Stretching zero-point energy of 1,1-difluoropropane

Consider the 6 bonds to hydrogen of 1,1-difluoropropane (SMILES CCC(F)F), with the dihedral H–C–C–C near 60°, leaving out all other motion: 1 is C–H (1.106 Å, a = 1.96 Å⁻¹); 2 is C–H (1.103 Å, a = 1.94 Å⁻¹); 3 is C–H (1.103 Å, a = 1.94 Å⁻¹); 4 is C–H (1.103 Å, a = 1.94 Å⁻¹); 5 is C–H (1.100 Å, a = 1.93 Å⁻¹); 6 is C–H (1.100 Å, a = 1.93 Å⁻¹). With Δrᵢ a bond's extension and aᵢ its Morse parameter, let xᵢ = aᵢΔrᵢ ∈ ℝ, pᵢ = −i∂/∂xᵢ and yᵢ = 1 − exp(−xᵢ). Wilson's kinetic matrix and B3LYP/def2-SVP force constants, rounded and without couplings under 0.4%, give symmetric matrices g and f. In cm⁻¹, H = p·gp + y·fy, with

p·gp = 69.7p₁² + 68.2(p₂² + p₃² + p₄²) + 67.5(p₅² + p₆²) − 3.1p₂p₃ − 3.2(p₄p₅ + p₄p₆ + p₅p₆),
y·fy = 33500y₁² + 35000(y₂² + y₃² + y₄²) + 36000(y₅² + y₆²) + 370(y₂y₃ + y₄y₆) + 320(y₄y₅ + y₅y₆).

Bound its lowest eigenvalue E. All claims are about this model, not about experiment.

Bounds, including any figure marked "at least", are rounded outwards (lower ones down, upper ones up); within lower bounds, ε and d·η/2 are rounded up, and the bonds' energies down. The percentages below come from the printed numbers.

Uncoupled, each bond would be a Morse oscillator with energy √(gᵢᵢfᵢᵢ) − gᵢᵢ/4, in all 1510.6293 + 1527.9419 + 1527.9419 + 1527.9419 + 1541.9707 + 1541.9707 = 9178.3964. Since |2gᵢⱼpᵢpⱼ| ≤ ε(gᵢᵢpᵢ² + gⱼⱼpⱼ²) for ε = |gᵢⱼ|/√(gᵢᵢgⱼⱼ), and likewise for f, paying for the cross terms leaves the shares (1, 0.977, 0.977, 0.952, 0.952, 0.952) of the gᵢᵢ and (1, 0.994, 0.994, 0.989, 0.99, 0.989) of the fᵢᵢ. So E ≥ 1510.62 + 1505.87 + 1505.87 + 1482.91 + 1497.28 + 1496.51 = 8999.06, and with one quantum in bond 4 the next level is at least 11867.49.

Completing a square with any vector field F(x) gives p·gp ≥ div F − F·g⁻¹F. Take F = N(y − η) for a matrix N with diagonal d, so that div F = Σdᵢ(1 − yᵢ), and put η = f⁻¹d/2. What remains is a quadratic form, and

E ≥ tr N − d·η/2 whenever f − Nᵀg⁻¹N ⪰ 0.

For N = diag(1528, 1531.3, 1531.3, 1515.3, 1528.4, 1528.9) that matrix has the pivots 2.38, 600, 6.00, 1290, 1010, 1.99, and E ≥ 9163.2 − 99.15. The choice N = √(gf) makes the matrix vanish. Its trace is half the sum of the harmonic frequencies 3046.5, 3056.1, 3062.7, 3116.6, 3129.6, 3147.4, which before their rounding is at least 9279.4725. It has d = (1528.05, 1544.84, 1544.84, 1544.67, 1558.54, 1558.53) and η = (0.0228, 0.0220, 0.0220, 0.0219, 0.0215, 0.0214), whose unrounded values give d·η/2 ≤ 101.6435.

From above, take the product of exp(−bᵢ(1 − mᵢ)xᵢ + bᵢyᵢ), with b = (21.92, 22.65, 22.65, 22.65, 23.09, 23.09) and means ⟨y⟩ = m = (0.0228, 0.022, 0.022, 0.0219, 0.0215, 0.0214). Its energy is 4537.83 (kinetic) + 4539.36 (variances) + 101.86 (m·fm). Ritz's method multiplies it by polynomials in y. Each distance below is to the best opposite bound, 9177.838314 or 9177.838316, relative to the anharmonic correction 101.6435.

method | bound | distance | time
N diagonal | ≥ 9064.05 | 112% | 30 ms
N on bonds that meet (14 entries) | ≥ 9177.8290 | 0.0092% | 30 ms
N full (36 entries) | ≥ 9177.8290 | 0.0092% | 7 ms
degree 0 (1 function) | ≤ 9179.1 | 1.2% | 40 ms
degree 2 (28 functions) | ≤ 9177.857 | 0.018% | 40 ms
degree 4 (210 functions) | ≤ 9177.838343 | 2.9×10⁻⁵% | 60 ms
degree 6 (924 functions) | ≤ 9177.838316 | 2.0×10⁻⁶% | 60 ms

Temple's inequality, with the variance 0.001717 at degree 6 and the next level's bound 11867.49, gives E ≥ 9177.838314. That beats the full N. So 9177.838314 ≤ E ≤ 9177.838316 for 1,1-difluoropropane, and the uncoupled value is too high by at least 0.55.

Forcing some entries of N to zero, and maximizing its trace again, shows what the 5 kinds of pair with the largest |NᵢⱼNⱼᵢ| are worth; the loss is the fall in the lower bound. Couplings are relative to the geometric mean of the diagonal, and the correlation of the y's is the Ritz state's.

pairs | bonds | in g | in f | correlation | loss
(5,6) | C–H, C–H | −0.024 | 0.004 | −0.014 | 30
(4,5) | C–H, C–H | −0.024 | 0.005 | −0.014 | 29
(4,6) | C–H, C–H | −0.024 | 0.005 | −0.014 | 28
(2,3) | C–H, C–H | −0.023 | 0.005 | −0.014 | 26
(1,2) | C–H, C–H | 0 | 0 | 0.000 | <0.3

For other masses, recalculate the full N, and the Ritz value at degree 6 with b and m adapted to the new g. A deuteron on bond 1 makes g₁₁ = 37.6 and 8780.1188 ≤ E ≤ 8780.1281. A deuteron on bond 2 makes g₂₂ = 36.75 and 8774.6563 ≤ E ≤ 8774.6660. A deuteron on bond 3 makes g₃₃ = 36.75 and 8774.6563 ≤ E ≤ 8774.6660. A deuteron on bond 4 makes g₄₄ = 36.75 and 8774.469 ≤ E ≤ 8774.480. A deuteron on bond 5 makes g₅₅ = 36.37 and 8770.666 ≤ E ≤ 8770.678. A deuteron on bond 6 makes g₆₆ = 36.37 and 8770.658 ≤ E ≤ 8770.670. These brackets do not decide which site is lowest.

Gaps and ratios use the printed bounds unless stated. Intermediate decimals and uncertified values are each rounded from full precision. The final lower bound is from Temple's inequality.